Two electrons in a harmonic trap with a barrier, in one dimension

Two electrons (ħ = m = 1) move in the continuum on the whole line, in the potential v(x) = 0.5x² + 5 exp(−(x − 0.25)²/0.25). They have the softened Coulomb repulsion w(r) = 1/√(r² + 0.0625). E is the lowest singlet, and E′ the lowest triplet.

Bounds, including those on v, orbital energies and Onsager's cost, are rounded outwards (lower ones down, upper ones up). Gaps come from the printed numbers.

Cutting the line at ±5 with Neumann conditions can only lower E, and v ≥ 12.500 outside. With one or two electrons out there, their repulsion dropped and the rest bounded as below, the energy is at least 1.457 + 12.500 = 13.957 or 2 × 12.500 = 25.000. So a lower bound for |x| < 5 holds on the whole line, up to 13.957.

Inside the cuts, orbitals 1 to 4 have energies of at least 1.457, 2.087, 3.288, 4.133. Dropping w gives E ≥ 2 × 1.457 = 2.914.

Onsager: w is positive definite, so the two electrons with countercharges 0.7 and 0.4 at −1 and 1.5 have energy ≥ 0, self-terms included. In place of their repulsion, v gains 0.7w(|x + 1|) + 0.4w(|x − 1.5|), at a cost of ½(2 + 0.7² + 0.4²)w(0) + 0.28w(2.5) ≤ 5.412. The new levels inside the cuts give E ≥ 2 × 3.166 − 5.412 = 0.920, worse than dropping w.

A preliminary trial state gives E ≤ 3.97. Bazley's inequality w ≥ P[P(w + c)⁻¹P]⁻¹P − c holds for any projection P and shift c > 0. If P keeps the orbital products with energy under the cutoff 3.97 + c, all others stay at or above 3.97, and a finite matrix gives the bound. For the orbitals (1,1) alone, ⟨w⟩ ≈ 2.028 would become 1/0.43022 − 0.7 ≈ 1.624 at c = 0.7. The cutoff 4.67 keeps (1,1), (1,2) and (2,2), where 1/(w + 0.7) ≈ [[0.430, −0.063, −0.012], [−0.063, 0.866, 0.074], [−0.012, 0.074, 0.430]]. From unrounded entries and orbital energies, H becomes [[4.566, 0.169, 0.036], [0.169, 4.029, −0.199], [0.036, −0.199, 5.834]], which gives 3.958. The best trial state's main configurations in the first eight orbitals have these uncertified weights.
orbitals | energy | in that matrix's lowest state | in the best trial state
(1,2) | 1.457 + 2.087 = 3.544 | 0.9146 | 0.9155
(1,1) | 2 × 1.457 = 2.914 | 0.0740 | 0.0639
(2,2) | 2 × 2.087 = 4.174 | 0.0114 | 0.0115
(1,3) | 1.457 + 3.288 = 4.745 | left out | 0.0053
(2,3) | 2.087 + 3.288 = 5.375 | left out | 0.0022
(1,4) | 1.457 + 4.133 = 5.590 | left out | 0.0010
(3,3) | 2 × 3.288 = 6.576 | left out | 0.0002
all others | – | under 0.0005 | 0.0004

Rayleigh–Ritz with walls at ±5 gives upper bounds, and gaps are relative to w's effect, 1.05.
c | cutoff | Neumann states | lower | upper | gap | time
0.7 | 4.67 | 3 | 3.958 | 3.990 | 3.0% | 30 ms
3 | 6.97 | 9 | 3.9662 | 3.9682 | 0.19% | 40 ms
7 | 10.97 | 26 | 3.96674 | 3.96707 | 0.031% | 40 ms
15 | 18.97 | 86 | 3.966848 | 3.966916 | 0.0065% | 50 ms
30 | 33.97 | 214 | 3.966868 | 3.966884 | 0.0015% | 90 ms
So 3.966868 ≤ E ≤ 3.966884. The trial state has ⟨w⟩ ≈ 0.440 and largest natural occupations 1.211, 0.788, 0.001, under 0.001.

The same method encloses the other state.
state | bound without w (inside the cuts) | main orbitals and weight | lower | upper | minus E
lowest triplet | 3.544 | (1,2), 99% | 3.976927 | 3.976946 | [0.010043, 0.010078]

Other repulsions give:
w | E | E′ − E
0.1/√(r² + 0.0625) | [3.11551, 3.11554] | [0.47378, 0.47382]
0.25/√(r² + 0.0625) | [3.39806, 3.39818] | [0.25704, 0.25718]
0.5/√(r² + 0.0625) | [3.71632, 3.71641] | [0.04743, 0.04753]
1.5/√(r² + 0.0625) | [4.18063, 4.18064] | [0.00454, 0.00457]